The 2pσ level of PO²²⁺ at R = 0.6 bohr

An electron in ℝ³ has H = −½Δ − 15/r_A − 8/r_B in atomic units, with A and B fixed 0.6 apart. In ξ = (r_A+r_B)/0.6 and η = (r_B−r_A)/0.6, 2pσ has axial angular momentum m = 0, no node in ξ and one node in η. We enclose the 2pσ eigenvalue E.

Bounds are rounded outwards (lower ones down, upper ones up). Gaps and percentages come from the printed numbers, unless stated otherwise.

At R = 0 the level is the 2p state of charge 23, at −529/8. 1sσ and 2pσ never cross, so at large R they end at −225/2 (n = 1 on A) and −32 (n = 1 on B), 2pσ with parabolic numbers n₁ = 0, n₂ = 0. The multipole series −32 − 15/R estimates −57.0, without proof.

With E = −(50/9)p², 2r_Ar_B(H−E) splits into
X = −∂(ξ²−1)∂ + p²(ξ²−1) − 13.8ξ on ξ > 1 and Y = −∂(1−η²)∂ + p²(1−η²) − 4.2η on |η| < 1.
Let α be X's lowest eigenvalue, and β Y's second. Both grow with p, and they cancel at the p of 2pσ. So any p and λ with α ≥ λ ≥ −β prove E ≥ −(50/9)p², and the reverse inequalities prove the reverse.

For a lower bound take p = 3.28 and λ = −8.5, and put ν = 13.8/2p = 345/164 and x = 6.56(ξ−1). Expand in Laguerre functions, f = e^(−x/2) Σ cₖLₖ(x). X is the diagonal 13.12(k+1/2) − ν(ν−1) − 13.8, plus D†D with D = x d/dx + x/2 − 181/164. D†D is a sum of squares that link neighbouring k. Dropping the squares that reach k ≥ 2 can only lower X + 8.5. It leaves a diagonal tail ≥ 25.1 and this form, exact in the proof and rounded here:
−1.062c₀² + 12.06c₁² + (1.104c₀ + c₁)².
Gaussian elimination, here and below on the exact form, gives the pivots 0.156 (c₀), 5.27 (c₁). Each negative one counts an eigenvalue under λ, and with no negative pivot, α ≥ −8.5.

On series Σ (2l+1)uₗPₗ(η) of Legendre polynomials, Y − 8.5 has the form Σ [(2l+1)(l²+l−12.7)uₗ² + 4.2(l+1)(uₗ−uₗ₊₁)² + 10.7584(l+1)(l+2)(uₗ−uₗ₊₂)²/(2l+3)]. Dropping the squares that reach l ≥ 5 leaves a tail ≥ 17.3 and this symmetric 5×5 band matrix:
l | diagonal | to l+1 | to l+2 | pivot
0 | −1.328 | −4.2 | −7.172 | −1.33
1 | −6.590 | −8.4 | −12.91 | 6.70
2 | 13.12 | −12.6 | −18.44 | 21.4
3 | 37.41 | −16.8 | – | 2.06
4 | 100.9 | – | – | 77.7
With one negative pivot, β ≥ 8.5 and E ≥ −(50/9)(3.28)² ≥ −59.8.

For an upper bound keep every square, but set the coefficients with k ≥ 2 or l ≥ 5 to zero, which can only raise α and β. At p = 3.23, λ = −8.55 and ν = 690/323, X + 8.55 gives
−1.217c₀² + 11.70c₁² + (1.136c₀ + c₁)² + (0.1362c₁)²,
which is about −0.75 at (c₀, c₁) = (8, −1), so α < −8.55. Y − 8.55 gives Σ [(2l+1)(l²+l−12.75)uₗ² + 4.2(l+1)(uₗ−uₗ₊₁)² + 10.4329(l+1)(l+2)(uₗ−uₗ₊₂)²/(2l+3)]:
l | diagonal | to l+1 | to l+2 | pivot
0 | −1.595 | −4.2 | −6.955 | −1.59
1 | −7.131 | −8.4 | −12.52 | 3.93
2 | 12.09 | −12.6 | −17.88 | 17.4
3 | 59.85 | −16.8 | – | −0.737
4 | 149.4 | – | – | 141
With 2 negative pivots, β < 8.55 and E < −57.9.

Keeping N Laguerre and L Legendre terms, and tuning p, gives these bounds on E. The spreads are the distances between the two bounds on α, and on β, at the true p.
N | L | α spread | β spread | lower | upper | gap/(−E) | time
0 | 0 | – | – | −351 | none | – | 9 ms
2 | 3 | 0.0001 | 3 | −111 | −56 | 94% | 9 ms
2 | 5 | 0.0001 | 0.2 | −59.2 | −58.1 | 1.9% | 7 ms
2 | 7 | 0.0001 | 0.001 | −58.2244 | −58.2160 | 0.014% | 7 ms
3 | 9 | 5×10⁻⁷ | 3×10⁻⁶ | −58.216496 | −58.216474 | 3.8×10⁻⁵% | 7 ms
4 | 11 | 6×10⁻⁹ | 3×10⁻⁹ | −58.216475283 | −58.216475222 | 1.0×10⁻⁷% | 6 ms
The first row, with no squares, solves 2p + 6.9/p − 47.61/p² = 16. With long cuts but one whole group of squares omitted, the bound is −181 without p²(1−η²) (211% too low), −132 without 4.2(1−η) (127% too low) and −64.9 without D†D (11% too low). The estimate −57.0 was 2.1% too high.

Uncertified, the eigenfunctions of X and Y for 2pσ have ⟨ξ⟩ = 1.184, ⟨ξ²⟩ = 1.435, ⟨η⟩ = −0.682 and ⟨η²⟩ = 0.593. So ⟨1/r_A⟩ = (10/3)(1.184 − 0.682)/(1.435 − 0.593) = 1.99, ⟨1/r_B⟩ = (10/3)(1.184 + 0.682)/(1.435 − 0.593) = 7.39. Their unrounded values give ⟨−½Δ⟩ = 30.7 and, by the virial theorem, dE/dR = 46.

Changing the number of ξ nodes from 0, cuts that reach a gap of 0.01% before rounding give:
level | ξ, η nodes | p | N | L | E
2pσ | 0, 1 | 3.2 | 2 | 8 | [−58.218, −58.216]
3pσ | 1, 1 | 2.1 | 4 | 7 | [−25.298, −25.297]
4pσ | 2, 1 | 1.6 | 5 | 6 | [−14.642, −14.640]
5pσ | 3, 1 | 1.3 | 6 | 6 | [−9.5703, −9.5698]
6pσ | 4, 1 | 1.1 | 10 | 6 | [−6.7477, −6.7475]
Written as −529/(2(n−δ)²), their midpoints have the quantum defects δ ≈ −0.132, −0.234, −0.250, −0.257 and −0.261.